3-state Potts model on the triangular lattice, with J₁, J₂, J₄ and J₅

The infinite triangular lattice consists of the integer points (x, y), with metric R² = x² + xy + y². Each site has one of 3 colours s, and H = Σ J δ(sᵢ, sⱼ), counting each pair once, with couplings labelled by symmetry class.

class | R² | example | pairs per site
1 | 1 | (0,0) to (1,0) | 3
2 | 3 | (0,0) to (1,1) | 3
4 | 7 | (0,0) to (2,1) | 6
5 | 9 | (0,0) to (3,0) | 3

Bound the ground-state energy per site, E₀, for (J₁, J₂, J₄, J₅) = (4, 1, 1, 1), (3, −1, 1, 1), (−4, 1, −1, 1), (−6, 5, −6, 6) and (3, 2, 1, −1).

With spatial averages P = ⟨δ(sᵢ, sⱼ)⟩, the energy per site is E = 3J₁P₁ + 3J₂P₂ + 6J₄P₄ + 3J₅P₅. An inequality that holds in every state of a small cluster can be averaged over all the cluster's symmetry images. That makes it a linear constraint on these moments in any configuration, periodic or not. Below, a, b, c, … are the values on a cluster's sites, in order, and brackets give the classes of their pairs. Each step adds a constraint that the last optimum violates, and minimizes E again. The steps were picked from a wider search, with the final certificate known.

For (4, 1, 1, 1), E = 12P₁ + 3P₂ + 6P₄ + 3P₅. Term by term, E ≥ 0 at the moments (P₁, P₂, P₄, P₅) = (0, 0, 0, 0).
On the rhombus a (0,0), b (1,0), c (0,1), d (1,1) [ab, ac, bc, bd, cd in class 1; ad in 2], unit weights give ⟨Σ N²⟩ = 4 + 10P₁ + 2P₂ ≥ 4+1+1, or L₁ = −1 + 5P₁ + P₂ ≥ 0. Here N is the total weight of the sites of one colour, and 3 integers with a given sum have the least Σ N² when as equal as possible. It was −1 at the last optimum; now linear programming gives E ≥ 12/5 at (1/5, 0, 0, 0).
On the parallelogram a (0,−1), b (−1,0), c (2,0), d (1,1) [ab, cd in 1; ac, ad, bd in 4; bc in 5], unit weights give ⟨Σ N²⟩ = 4 + 4P₁ + 6P₄ + 2P₅ ≥ 4+1+1, or L₂ = −1 + 2P₁ + 3P₄ + P₅ ≥ 0. It was −3/5; now E ≥ 18/5 at (1/5, 0, 1/5, 0).
On the centred triangle a (0,0), b (3,0), c (1,1), d (0,3) [ac, bc, cd in 2; ab, ad, bd in 5], unit weights give ⟨Σ N²⟩ = 4 + 6P₂ + 6P₅ ≥ 4+1+1, or L₃ = −1 + 3P₂ + 3P₅ ≥ 0. It was −1; now E ≥ 59/15 at (1/5, 0, 4/45, 1/3).
On the centred triangle a (1,−1), b (−1,0), c (0,0), d (0,1) [ac, bc, cd in 1; ab, ad, bd in 2], unit weights give ⟨Σ N²⟩ = 4 + 6P₁ + 6P₂ ≥ 4+1+1, or L₄ = −1 + 3P₁ + 3P₂ ≥ 0. It was −2/5; now E ≥ 4 at (1/6, 1/6, 1/6, 1/6).
The certificate is E − 4 = (3/2)L₁ + 2L₂ + (1/3)L₃ + (1/6)L₄, in which no term is negative. From above, a search of periodic cells suggests colour 1 at (0,0); colour 2 at (1,0); otherwise colour 3, with periods (2,0), (0,2) (4-site 2×2 cell). Per cell 2 of 12, 2 of 12, 4 of 24 and 2 of 12 pairs are alike, which matches the optimum, so E₀ = 4.
Relative to the ordering energy (a uniformly random configuration’s energy minus this one’s), 8 − 4 = 4, the gap went 100%, 40%, 10%, 1.7%, 0, and dropping one constraint reopens it to 25% (L₁), 35% (L₂), 4.2% (L₃) or 1.7% (L₄). For general couplings the multipliers are (3J₁ − 3J₂ − 6J₄ + 3J₅)/4 on L₁, 2J₄ on L₂, (3J₅ − 2J₄)/3 on L₃ and (15J₂ + 14J₄ − 3J₁ − 15J₅)/12 on L₄. Varying J₂ alone, the proof holds for 13/15 ≤ J₂ ≤ 3.

For (3, −1, 1, 1), E = 9P₁ − 3P₂ + 6P₄ + 3P₅. With L₁ to L₄, E ≥ −1 at (0, 1, 1/3, 0).
On (0,0), (3,0), (1,1) [ac, bc in 2; ab in 5], weights 1, 1, −1 give ⟨Σ N²⟩ = 3 − 4P₂ + 2P₅ ≥ 1, or L₅ = 1 − 2P₂ + P₅ ≥ 0. It was −1; now E ≥ 0 at (0, 1, 0, 1).
The certificate is E = (3/2)L₂ + (3/2)L₅ + 6P₁ + (3/2)P₄. Take colour 1 where x − y ≡ 0 mod 3; colour 2 for 1; otherwise colour 3 (3-site √3×√3 cell). Per cell 0 of 9, 9 of 9, 0 of 18 and 9 of 9 pairs are alike, which matches the optimum, so E₀ = 0.
Relative to the ordering energy, 5, the gap went 20%, 0, and dropping one constraint reopens it to 12% (L₂) or 20% (L₅). As P₂ = 1 + (1/2)L₂ − (1/2)L₅ − P₁ − (3/2)P₄, and P₂ ≤ 1 always, any configuration within ε of E₀ has 1 − ε ≤ P₂ ≤ 1.

For (−4, 1, −1, 1), E = −12P₁ + 3P₂ − 6P₄ + 3P₅. With L₁ to L₅, E ≥ −17 at (1, 0, 1, 1/3).
On (0,0), (1,0), (1,1) [ab, bc in 1; ac in 2], weights 1, −1, 1 give ⟨Σ N²⟩ = 3 − 4P₁ + 2P₂ ≥ 1, or L₆ = 1 − 2P₁ + P₂ ≥ 0. It was −1; now E ≥ −27/2 at (3/4, 1/2, 1, 0).
On (0,0), (3,0), (0,1) [ac in 1; bc in 4; ab in 5], weights 1, 1, −1 give ⟨Σ N²⟩ = 3 − 2P₁ − 2P₄ + 2P₅ ≥ 1, or L₇ = 1 − P₁ − P₄ + P₅ ≥ 0. It was −3/4; now E ≥ −12 at (1, 1, 1, 1).
The certificate is E + 12 = L₅ + 5L₆ + 2L₇ + 4(1 − P₄). Take colour 1 everywhere. Per cell 3 of 3, 3 of 3, 6 of 6 and 3 of 3 pairs are alike, which matches the optimum, so E₀ = −12.
Relative to the ordering energy, −4 + 12 = 8, the gap went 63%, 19%, 0, and dropping one constraint reopens it to 38% (L₆) or 19% (L₇). Dropping just L₅ costs nothing. For general couplings the multipliers are −J₁ − 2J₂ − J₅ on L₅, −2J₁ − J₂ − 2J₅ on L₆, J₁ + 2J₂ + 4J₅ on L₇ and −J₁ − 2J₂ − 6J₄ − 4J₅ on (1 − P₄). Varying J₂ alone, the proof holds for 0 ≤ J₂ ≤ 3/2.

For (−6, 5, −6, 6), E = −18P₁ + 15P₂ − 36P₄ + 18P₅. With L₁ to L₇, E ≥ −36 at (1/2, 0, 1, 1/2).
On (1,0), (3,1), (0,2) [ac in 2; ab, bc in 4], weights 1, −1, 1 give ⟨Σ N²⟩ = 3 + 2P₂ − 4P₄ ≥ 1, or L₈ = 1 + P₂ − 2P₄ ≥ 0. It was −1; now E ≥ −26 at (7/12, 1/6, 7/12, 1/6).
On a (2,−1), b (−1,0), c (0,0), d (1,1) [bc in 1; ac, ad, cd in 2; ab, bd in 4], weights 1, −1, 1, 1 give ⟨Σ N²⟩ = 4 − 2P₁ + 6P₂ − 4P₄ ≥ 1+1, or L₉ = 1 − P₁ + 3P₂ − 2P₄ ≥ 0. It was −1/4; now E ≥ −179/7 at (10/21, 5/21, 13/21, 2/21).
On a (0,0), b (3,0), c (0,1), d (1,1), e (2,1), f (0,2) [ac, be, cd, cf, de, df in 1; ad, bd, ef in 2; af, ce in a further class 3, with R² = 4; ae, bc, bf in 4; ab in 5], weights 1, 2, −1, 1, −1, −1 give ⟨Σ N²⟩ = 9 − 10P₁ + 8P₂ − 10P₄ + 4P₅ ≥ 1, or L₁₀ = 4 − 5P₁ + 4P₂ − 5P₄ + 2P₅ ≥ 0. It was −1/3; now E ≥ −177/7 at (17/42, 2/7, 9/14, 1/21).
On a (0,0), b (2,0), c (−1,1), d (2,1), e (0,2) [ac, bd in 1; ce, de in 2; ab, ae, be in 3; ad, bc in 4; cd in 5], weights 1, 1, −1, −1, 1 give ⟨Σ N²⟩ = 5 − 4P₁ − 4P₂ − 4P₄ + 2P₅ + 6P₃ ≥ 1, or 2 − 2P₁ − 2P₂ − 2P₄ + P₅ + 3P₃ ≥ 0. On a (1,−1), b (0,0), c (3,0), d (0,1), e (1,2) [ab, bd in 1; ad, de in 2; ce in 3; ac, be, cd in 4; ae, bc in 5], weights 1, −1, −1, 1, 1 give ⟨Σ N²⟩ = 5 − 4P₁ + 4P₂ − 6P₄ + 4P₅ − 2P₃ ≥ 1, or 2 − 2P₁ + 2P₂ − 3P₄ + 2P₅ − P₃ ≥ 0. Adding these two with weights 1 and 3 cancels P₃ and leaves L₁₁ = 8 − 8P₁ + 4P₂ − 11P₄ + 7P₅ ≥ 0. It was −5/6; now E ≥ −47/2 at (1/4, 1/3, 2/3, 0).
On a (1,0), b (2,0), c (3,0), d (0,1), e (3,1), f (0,2), g (2,2), k (0,3), l (1,3), with [ab] for δ(a, b), add these lines, whose means follow the arrows:
  −([ab] + [bc] + [df] + [eg] + [fk] + [gl]) → −6P₁
  2([af] + [bd] + [be] + [cg] + [fl] + [gk]) → 12P₂
  −3([ae] + [ak] + [cd] + [cl] + [dl] + [ek]) − 4([ag] + [bk] + [bl] + [cf] + [dg] + [ef]) → −42P₄
  4([al] + [ck] + [de]) → 12P₅
  3([bf] + [bg] + [fg]) − 3([ac] + [dk] + [el]) → 0, in class 3
Over 3⁹ states the least sum is −24, so L₁₂ = 4 − P₁ + 2P₂ − 7P₄ + 2P₅ ≥ 0. It was −1/4; now E ≥ −303/13 at (14/39, 3/13, 8/13, 4/39).
The certificate is E + 303/13 = (6/13)L₃ + (45/13)L₈ + (28/13)L₁₁ + (10/13)L₁₂. Take colour 1 at (2,−1), (3,−1), (−1,0), (0,0), (−1,1), (1,2), (3,3); colour 2 at (−1,−1), (1,0), (3,1), (2,2), (3,2), (−1,3), (0,3); otherwise colour 3, with periods (5,0), (0,5) (25-site 5×5 cell). Per cell 27 of 75, 17 of 75, 90 of 150 and 8 of 75 pairs are alike, and the moments are (9/25, 17/75, 3/5, 8/75), so −303/13 ≤ E₀ ≤ −569/25. The gap, (45/13)·(2/75) + (28/13)·(13/75) + (10/13)·(8/75) = 178/325, comes from L₈ = 2/75, L₁₁ = 13/75 and L₁₂ = 8/75. The search did not close it.
Relative to the ordering energy, −7 + 569/25 = 394/25, the gap went 84%, 21%, 18%, 16%, 4.7%, 3.5%, and dropping one constraint widens it to 5.1% (L₃), 4.1% (L₈), 11% (L₁₁) or 4.7% (L₁₂). The simpler choice of colour 1 everywhere has moments (1, 1, 1, 1), so the certificate's nonzero term is L₃ = 5, and it lies (6/13)·5 = 30/13 above the lower bound.

For (3, 2, 1, −1), E = 9P₁ + 6P₂ + 6P₄ − 3P₅. With L₁ to L₁₂, E ≥ −1/2 at (1/6, 1/6, 0, 1).
On the sites of L₉, unit weights give ⟨Σ N²⟩ = 4 + 2P₁ + 6P₂ + 4P₄ ≥ 4+1+1, or L₁₃ = −1 + P₁ + 3P₂ + 2P₄ ≥ 0. It was −1/3; now E ≥ 0 at (1/7, 2/7, 0, 1).
On a (1,0), b (2,0), c (−1,1), d (0,3) [ab in 1; ac in 2; ad, bc, bd, cd in 4], unit weights give ⟨Σ N²⟩ = 4 + 2P₁ + 2P₂ + 8P₄ ≥ 4+1+1, or L₁₄ = −1 + P₁ + P₂ + 4P₄ ≥ 0. It was −4/7; now E ≥ 1/2 at (1/6, 1/6, 1/6, 1).
On a (1,−1), b (0,0), c (2,0), d (3,0), e (0,1), f (1,1) [ab, be, cd, cf, ef in 1; ac, ae, bf, ce, df in 2; af, bc in 3; ad, de in 4; bd in 5], weights 1, −1, 1, 2, 1, 1 give ⟨Σ N²⟩ = 9 + 4P₁ + 8P₂ + 8P₄ − 4P₅ ≥ 4+4+1, or L₁₅ = P₁ + 2P₂ + 2P₄ − P₅ ≥ 0. It was −1/6; now E ≥ 6/7 at (1/7, 2/7, 1/7, 1).
On a (1,−1), b (0,0), c (1,0), d (3,0), e (0,1), f (1,1) [ab, ac, bc, be, ce, cf, ef in 1; ae, bf, df in 2; af, cd in 3; ad, de in 4; bd in 5], weights 1, 2, 1, −1, 1, 1 give ⟨Σ N²⟩ = 9 + 20P₁ + 4P₂ − 4P₄ − 4P₅ ≥ 4+4+1, or L₁₆ = 5P₁ + P₂ − P₄ − P₅ ≥ 0. It was −1/7; now E ≥ 1 at (1/6, 1/6, 1/6, 5/6).
On a (2,−2), b (1,−1), c (2,−1), d (−1,0), e (0,0), f (1,0), g (2,0), k (3,0), l (0,1), m (1,1), o (0,2), add:
  4([bc] + [bf] + [cf] + [fl] + [fm] + [lm]) + 2([ab] + [ac] + [be] + [cg] + [de] + [ef] + [el] + [fg] + [gk] + [gm] + [lo] + [mo]) → 48P₁
  4([bl] + [cm]) + 2([af] + [bd] + [bg] + [ce] + [ck] + [dl] + [em] + [fo] + [gl] + [km]) → 28P₂
  5([ad] + [ak] + [do] + [ko]) + 2([al] + [am] + [bk] + [bo] + [cd] + [co] + [dm] + [kl]) → 36P₄
  −8([dg] + [ek]) → −16P₅
  4([bm] + [cl]) + 2([df] + [fk]) − 3([ae] + [ag] + [eo] + [go]) → 0, in class 3
Over 3¹¹ states the least sum is 12, so L₁₇ = −3 + 12P₁ + 7P₂ + 9P₄ − 4P₅ ≥ 0. It was −5/3; now E ≥ 2 at (1/3, 0, 1/3, 1).
The certificate is E − 2 = (1/3)L₄ + (2/3)L₁₇ + (1/3)P₂ + (1/3)(1 − P₅). Take colour 1 where y ≡ 0 mod 3; colour 2 for 2; otherwise colour 3 (3-site cell). Per cell 3 of 9, 0 of 9, 6 of 18 and 9 of 9 pairs are alike, which matches the optimum, so E₀ = 2.
Relative to the ordering energy, 6 − 2 = 4, the gap went 63%, 50%, 38%, 29%, 25%, 0, and dropping one constraint reopens it to 0.86% (L₄) or 25% (L₁₇). The simpler choice of colour 1 everywhere has moments (1, 1, 1, 1), so the certificate's nonzero terms are L₄ = 5, L₁₇ = 21 and P₂ = 1, and it lies (1/3)·5 + (2/3)·21 + (1/3)·1 = 16 above the lower bound.

The searches whose results were kept took 1 s.